A quadrilateral in the magnetic field B = 1.5

The vertices are (6, 0), (8, 2), (2, 3) and (0, 1). Bound the lowest eigenvalue λ₁ of the continuum (−i∇ − A)², with curl A = B and hard walls.

Bounds, including that on |A|, are rounded outwards (lower ones down, upper ones up). Percentages come from the printed bounds.

The flux is 1.5×14/2π = 3.34 quanta. Take A = B(−0.1x − 0.9y + 1.7, 0.1x + 0.1y − 0.5).

corner | A/B | squared
(6, 0) | (1.1, 0.1) | 1.22
(8, 2) | (−0.9, 0.5) | 1.06
(2, 3) | (−1.2, 0) | 1.44
(0, 1) | (0.8, −0.4) | 0.8

So |A| ≤ 1.2B, and by the triangle inequality no √λₙ moves faster than 1.2 per unit of B. If the bound so carried for level n exceeds Ritz value n − 1, Lehmann–Goerisch restores tight lower bounds below n. Each step thus spends at least one level. At B = 0, where Lehmann–Goerisch starts the chain from Liu's bound on a higher level, 2.1660 ≤ λ₁ ≤ 2.1661. Each row carries one bound to the next field, checks it against the Ritz value below it, and encloses λ₁ there.

at the old B | new B | carried bound | Ritz | λ₁
λ₁₈ ≥ 21.02 | 0.01 | (√21.02 − 0.012)² ≥ 20.91 | λ₁₇ ≤ 20.39 | 2.166 to 2.167
λ₁₇ ≥ 20.22 | 0.19 | (√20.22 − 0.216)² ≥ 18.32 | λ₁₆ ≤ 18.23 | 2.171 to 2.172
λ₁₄ ≥ 17.56 | 0.22 | (√17.56 − 0.036)² ≥ 17.25 | λ₁₃ ≤ 17.08 | 2.173 to 2.174
λ₁₃ ≥ 16.92 | 0.4 | (√16.92 − 0.216)² ≥ 15.18 | λ₁₂ ≤ 15.10 | 2.189 to 2.190
λ₁₂ ≥ 14.95 | 0.44 | (√14.95 − 0.048)² ≥ 14.58 | λ₁₁ ≤ 14.45 | 2.194 to 2.195
λ₁₁ ≥ 14.37 | 0.66 | (√14.37 − 0.264)² ≥ 12.43 | λ₁₀ ≤ 12.31 | 2.229 to 2.230
λ₁₀ ≥ 12.25 | 0.73 | (√12.25 − 0.084)² ≥ 11.66 | λ₉ ≤ 11.59 | 2.243 to 2.244
λ₉ ≥ 11.53 | 0.92 | (√11.53 − 0.228)² ≥ 10.03 | λ₈ ≤ 9.999 | 2.288 to 2.289
λ₈ ≥ 9.904 | 0.98 | (√9.904 − 0.072)² ≥ 9.456 | λ₇ ≤ 9.404 | 2.305 to 2.306
λ₇ ≥ 9.361 | 1.12 | (√9.361 − 0.168)² ≥ 8.361 | λ₆ ≤ 8.272 | 2.347 to 2.348
λ₆ ≥ 8.261 | 1.16 | (√8.261 − 0.048)² ≥ 7.987 | λ₅ ≤ 7.948 | 2.360 to 2.361
λ₅ ≥ 7.927 | 1.46 | (√7.927 − 0.36)² ≥ 6.029 | λ₄ ≤ 5.965 | 2.471 to 2.472
λ₄ ≥ 5.957 | 1.5 | (√5.957 − 0.048)² ≥ 5.724 | λ₃ ≤ 4.400 | 2.48797 to 2.48800

After 13 steps with 591 quintic functions (2.6 s), 2.48797 ≤ λ₁ ≤ 2.48800, a width of 0.0093% of the magnetic shift, which is about 2.48800 − 2.1660 = 0.322. Also 3.221 ≤ λ₂ ≤ 3.222 and 4.398 ≤ λ₃ ≤ 4.400. The Landau bound λ₁ ≥ B reaches 60% of λ₁, and the diamagnetic bound, which is the field-free 2.1660, reaches 87%. Uncertified, the field-free state has the position covariance C ≈ [1.07, −0.131; −0.131, 0.191], so its shift B² det C/tr C ≈ 0.334 in the best linear gauge is 1.04 times the true one.